Local energies for hard-core bosons on a graph of six sites and seven bonds

The bonds ⟨ij⟩ are 1–2, 2–3, 2–4, 3–4, 3–5, 4–5, 5–6. N bosons, at most one to a site, have H = Σ [V nᵢnⱼ − t(bᵢ†bⱼ + bⱼ†bᵢ)]. Enclose the lowest eigenvalue E₀ for
  (a) N = 4; t = 1; V = −2
  (b) N = 4; t = 1; V = 6
  (c) N = 4; t = 1; V = 4

Bounds are rounded outwards (lower ones down, upper ones up). Percentages come from the rounded numbers as printed.

(a) No off-diagonal element is positive, so by Perron–Frobenius some ground state is nonnegative and has every symmetry. Up to the site permutations (3 4) and (1 6)(2 5), the amplitudes (with their weights) are ψ₁ on 111100 (2), ψ₂ on 111010 (4), ψ₃ on 111001 (4), ψ₄ on 110011 (1), ψ₅ on 101110 (2), ψ₆ on 101101 (1), ψ₇ on 011110 (1). The weight w counts the configurations that share an amplitude. H is symmetric for the squared norm Σ wψ², and ⟨H⟩ = Σ wψ(Hψ)/Σ wψ². On the amplitudes, H acts as
  (Hψ)₁ = −8ψ₁ − 2ψ₂
  (Hψ)₂ = −ψ₁ − 7ψ₂ − ψ₃ − ψ₅
  (Hψ)₃ = −ψ₂ − 5ψ₃ − ψ₄ − ψ₆
  (Hψ)₄ = −4ψ₃ − 4ψ₄
  (Hψ)₅ = −2ψ₂ − 6ψ₅ − ψ₆ − ψ₇
  (Hψ)₆ = −4ψ₃ − 2ψ₅ − 2ψ₆
  (Hψ)₇ = −2ψ₅ − 10ψ₇
The row sums are −10, −10, −8, −8, −10, −8, −12, so E₀ ≥ −12 (Gershgorin).

For any positive ψ, the lowest level is a weighted average of the entry-by-entry ratios Hψ/ψ, as the overlap of ψ with that nonnegative ground state shows. So the least ratio is a lower bound (Barta), while ⟨H⟩ is an upper bound. ψ = (1, 1, 1, 1, 1, 1, 2) gives Hψ = (−10, −10, −8, −8, −11, −8, −22), with ratios −10, −10, −8, −8, −11, −8, −11. The least gives E₀ ≥ −11, and ⟨H⟩ = (−20 − 40 − 32 − 8 − 22 − 8 − 44)/(2 + 4 + 4 + 1 + 2 + 1 + 4) = −29/3 ≤ −9.6666.

ψ = (2, 2, 1, 1, 4, 2, 12) gives Hψ = (−20, −21, −10, −8, −42, −16, −128), with ratios of about −10, −10.5, −10, −8, −10.5, −8, −10.67. The least gives E₀ ≥ −32/3 ≥ −10.6667, and ⟨H⟩ = (−80 − 168 − 40 − 8 − 336 − 32 − 1536)/(8 + 16 + 4 + 1 + 32 + 4 + 144) = −200/19 ≤ −10.5263.

ψ = (9, 11, 4, 3, 26, 8, 89) gives Hψ = (−94, −116, −42, −28, −275, −84, −942), with ratios of about −10.44, −10.55, −10.5, −9.33, −10.58, −10.5, −10.58. The least gives E₀ ≥ −942/89 ≥ −10.5843, and ⟨H⟩ = (−1692 − 5104 − 672 − 84 − 14300 − 672 − 83838)/(162 + 484 + 64 + 9 + 1352 + 64 + 7921) ≤ −10.5769.

Hence −10.5843 ≤ E₀ ≤ −10.5769, a gap of 1.3% of the trial energy's depth below the best unsymmetrized configuration (at −10). Numerically (uncertified) E₀ ≈ −10.57760, so the lower bound has 91% of the slack.

(b) Now
  (Hψ)₁ = 24ψ₁ − 2ψ₂
  (Hψ)₂ = −ψ₁ + 17ψ₂ − ψ₃ − ψ₅
  (Hψ)₃ = −ψ₂ + 11ψ₃ − ψ₄ − ψ₆
  (Hψ)₄ = −4ψ₃ + 12ψ₄
  (Hψ)₅ = −2ψ₂ + 18ψ₅ − ψ₆ − ψ₇
  (Hψ)₆ = −4ψ₃ − 2ψ₅ + 6ψ₆
  (Hψ)₇ = −2ψ₅ + 30ψ₇
The row sums are 22, 14, 8, 8, 14, 0, 28, so E₀ ≥ 0.

ψ = (1, 1, 1, 1, 1, 4, 1) gives Hψ = (22, 14, 5, 8, 11, 18, 28), with ratios 22, 14, 5, 8, 11, 4.5, 28. The least gives E₀ ≥ 9/2 = 4.5, and ⟨H⟩ = (44 + 56 + 20 + 8 + 22 + 72 + 28)/(2 + 4 + 4 + 1 + 2 + 16 + 1) = 25/3 ≤ 8.3334.

ψ = (1, 1, 4, 3, 2, 20, 1) gives Hψ = (22, 10, 20, 20, 13, 100, 26), with ratios of about 22, 10, 5, 6.67, 6.5, 5, 26. The least gives E₀ ≥ 5, and ⟨H⟩ = (44 + 40 + 320 + 60 + 52 + 2000 + 26)/(2 + 4 + 64 + 9 + 8 + 400 + 1) = 1271/244 ≤ 5.2091.

ψ = (1, 2, 14, 9, 6, 72, 1) gives Hψ = (20, 13, 71, 52, 31, 364, 18), with ratios of about 20, 6.5, 5.07, 5.78, 5.17, 5.06, 18. The least gives E₀ ≥ 91/18 ≥ 5.0555, and ⟨H⟩ = (40 + 104 + 3976 + 468 + 372 + 26208 + 18)/(2 + 16 + 784 + 81 + 72 + 5184 + 1) ≤ 5.0792.

Hence 5.0555 ≤ E₀ ≤ 5.0792, a gap of 2.6% of the trial energy's depth below the best unsymmetrized configuration (at 6). Numerically E₀ ≈ 5.0723, so the lower bound has 71% of the slack.

(c) Now
  (Hψ)₁ = 16ψ₁ − 2ψ₂
  (Hψ)₂ = −ψ₁ + 11ψ₂ − ψ₃ − ψ₅
  (Hψ)₃ = −ψ₂ + 7ψ₃ − ψ₄ − ψ₆
  (Hψ)₄ = −4ψ₃ + 8ψ₄
  (Hψ)₅ = −2ψ₂ + 12ψ₅ − ψ₆ − ψ₇
  (Hψ)₆ = −4ψ₃ − 2ψ₅ + 4ψ₆
  (Hψ)₇ = −2ψ₅ + 20ψ₇
The row sums are 14, 8, 4, 4, 8, −2, 18, so E₀ ≥ −2.

ψ = (1, 1, 2, 2, 1, 6, 1) gives Hψ = (14, 7, 5, 8, 3, 14, 18), with ratios of about 14, 7, 2.5, 4, 3, 2.33, 18. The least gives E₀ ≥ 7/3 ≥ 2.3333, and ⟨H⟩ = (28 + 28 + 40 + 16 + 6 + 84 + 18)/(2 + 4 + 16 + 4 + 2 + 36 + 1) = 44/13 ≤ 3.3847.

ψ = (1, 1, 4, 3, 2, 14, 1) gives Hψ = (14, 4, 10, 8, 7, 36, 16), with ratios of about 14, 4, 2.5, 2.67, 3.5, 2.57, 16. The least gives E₀ ≥ 5/2 = 2.5, and ⟨H⟩ = (28 + 16 + 160 + 24 + 28 + 504 + 16)/(2 + 4 + 64 + 9 + 8 + 196 + 1) = 194/71 ≤ 2.7324.

ψ = (1, 3, 17, 13, 7, 58, 1) gives Hψ = (10, 8, 45, 36, 19, 150, 6), with ratios of about 10, 2.67, 2.65, 2.77, 2.71, 2.59, 6. The least gives E₀ ≥ 75/29 ≥ 2.5862, and ⟨H⟩ = (20 + 96 + 3060 + 468 + 266 + 8700 + 6)/(2 + 36 + 1156 + 169 + 98 + 3364 + 1) = 332/127 ≤ 2.6142.

Hence 2.5862 ≤ E₀ ≤ 2.6142, a gap of 2.0% of the trial energy's depth below the best unsymmetrized configuration (at 4). Numerically E₀ ≈ 2.6118, so the lower bound has 91% of the slack.